Temple and Schur bounds for Ni₂Cr₂ as a butterfly

Sites 1, 2 are Ni²⁺ (s = 1); sites 3, 4 are Cr³⁺ (s = 3/2). H = Σ J Sᵢ·Sⱼ over 5 bonds (model values, cm⁻¹):
J = 24 on 1–3
J = 22 on 1–4
J = 20 on 2–4
J = 16 on 2–3
J = −4 on 1–2
Bound E(S), the lowest energy of total spin S, and find the ground state's spin.

Bounds are rounded outwards (lower ones down, upper ones up), and the terms of Schur's sum are rounded up. Errors and differences come from the printed numbers.

With S(…) summing spins, H is H₀ = −4 S₁·S₂ + 20 S(1,2)·S(3,4) plus V = 4 S₁·S₃ + 2 S₁·S₄ − 4 S₂·S₃. If S(1,2) and S(3,4) have spins a and b, H₀ has Kambe's levels ε = −12 a(a+1) − 10 b(b+1) + 10 S(S+1) + 8. Piece by piece,
  2 S₁·S(3,4) ≥ −2×1×(3 + 1) = −8
  2 S₁·S₃ ≥ −2×1×(3/2 + 1) = −5
  −4 S₂·S₃ ≥ −4×1×(3/2) = −6
Pairs in several pieces get their full J: 2×2 = 4 on 1–3. So V ≥ −8 − 5 − 6 = −19.

By Weyl, a sector's nth level is at least its nth ε − 19; ρ is this bound for n = 2. Its first Kambe state has ⟨H⟩ = η ≥ E, where each bond of V adds J × projection factors × the dot product of the groups it joins. V's squared elements w to other states follow from 6j symbols, and only nonzero ones are listed. Temple gives E ≥ η − Σw/(ρ − η) if η < ρ. The Schur complement gives E ≥ L if L < ρ and Σ w/(ε − 19 − L) ≤ η − L.

S = 1, 7 multiplets: (a, b) = (2, 3) at ε = −164, (2, 2) at −104, (2, 1) at −64, (1, 2) at −56, …
  η = −164 + 4×(1/2)×(1/2)×(−8) + 2×(1/2)×(1/2)×(−8) − 4×(1/2)×(1/2)×(−8) = −168, and ρ = −123.
  To (2, 2) at −104: w = (4 − 2 − 4)²×7/40 = 0.7
  To (1, 2) at −56: w = (4 − 2 + 4)²×21/40 = 18.9
  Temple: E ≥ −168 − 19.6/45 ≥ −168.436.
  Schur: L = −168.219 works, as 0.7/45.219 + 18.9/93.219 ≤ 0.0155 + 0.2028 = 0.2183 ≤ 0.219.

S = 0, 3 multiplets: (a, b) = (2, 2) at ε = −124, (1, 1) at −36, (0, 0) at 8.
  η = −124 + 4×(1/2)×(1/2)×(−6) + 2×(1/2)×(1/2)×(−6) − 4×(1/2)×(1/2)×(−6) = −127, and ρ = −55.
  To (1, 1) at −36: w = (4 − 2 + 4)²×1 = 36
  Temple: E ≥ −127 − 36/72 ≥ −127.500.
  Schur: L = −127.497 works, as 36/72.497 ≤ 0.4966 ≤ 0.497.

S = 2, 8 multiplets: (a, b) = (2, 3) at ε = −124, (1, 3) at −76, (2, 2) at −64, (2, 1) at −24, …
  η = −124 + 4×(1/2)×(1/2)×(−6) + 2×(1/2)×(1/2)×(−6) − 4×(1/2)×(1/2)×(−6) = −127, and ρ = −95.
  To (1, 3) at −76: w = (4 + 2 + 4)²×1/2 = 50
  To (2, 2) at −64: w = (4 − 2 − 4)²×9/20 = 1.8
  To (1, 2) at −16: w = (4 − 2 + 4)²×7/20 = 12.6
  Temple: E ≥ −127 − 64.4/32 ≥ −129.013.
  Schur: L = −128.66 works, as 50/33.66 + 1.8/45.66 + 12.6/93.66 ≤ 1.4855 + 0.0395 + 0.1346 = 1.6596 ≤ 1.66.

Diagonalization certifies −168.187781 ≤ E(1) ≤ −168.187780. Errors from that upper end, relative to η − E ≈ −168 + 168.18778 = 0.18778, with Schur and Ritz keeping the lowest Kambe states exactly:
  Weyl: ≥ −183 (7888%)
  Temple: ≥ −168.436 (132%)
  1 state: ≥ −168.219 (17%), ≤ −168 (100%)
  2 states: ≥ −168.221 (18%), ≤ −168.011 (94%)
  3 states: ≥ −168.221 (18%), ≤ −168.011 (94%)
  5 states: ≥ −168.187835 (0.029%), ≤ −168.18732 (0.24%)
  6 states: ≥ −168.187836 (0.030%), ≤ −168.18732 (0.24%)
Schur's bound holds at every size, but need not rise with it.

For other spins Weyl gives E(3) ≥ −83 from (2, 3), E(4) ≥ −3 from (2, 3), E(5) ≥ 97 from (2, 3). So S = 1 is lowest, by between −128.66 + 168.18778 = 39.52778 and −127 + 168.187781 = 41.187781 cm⁻¹.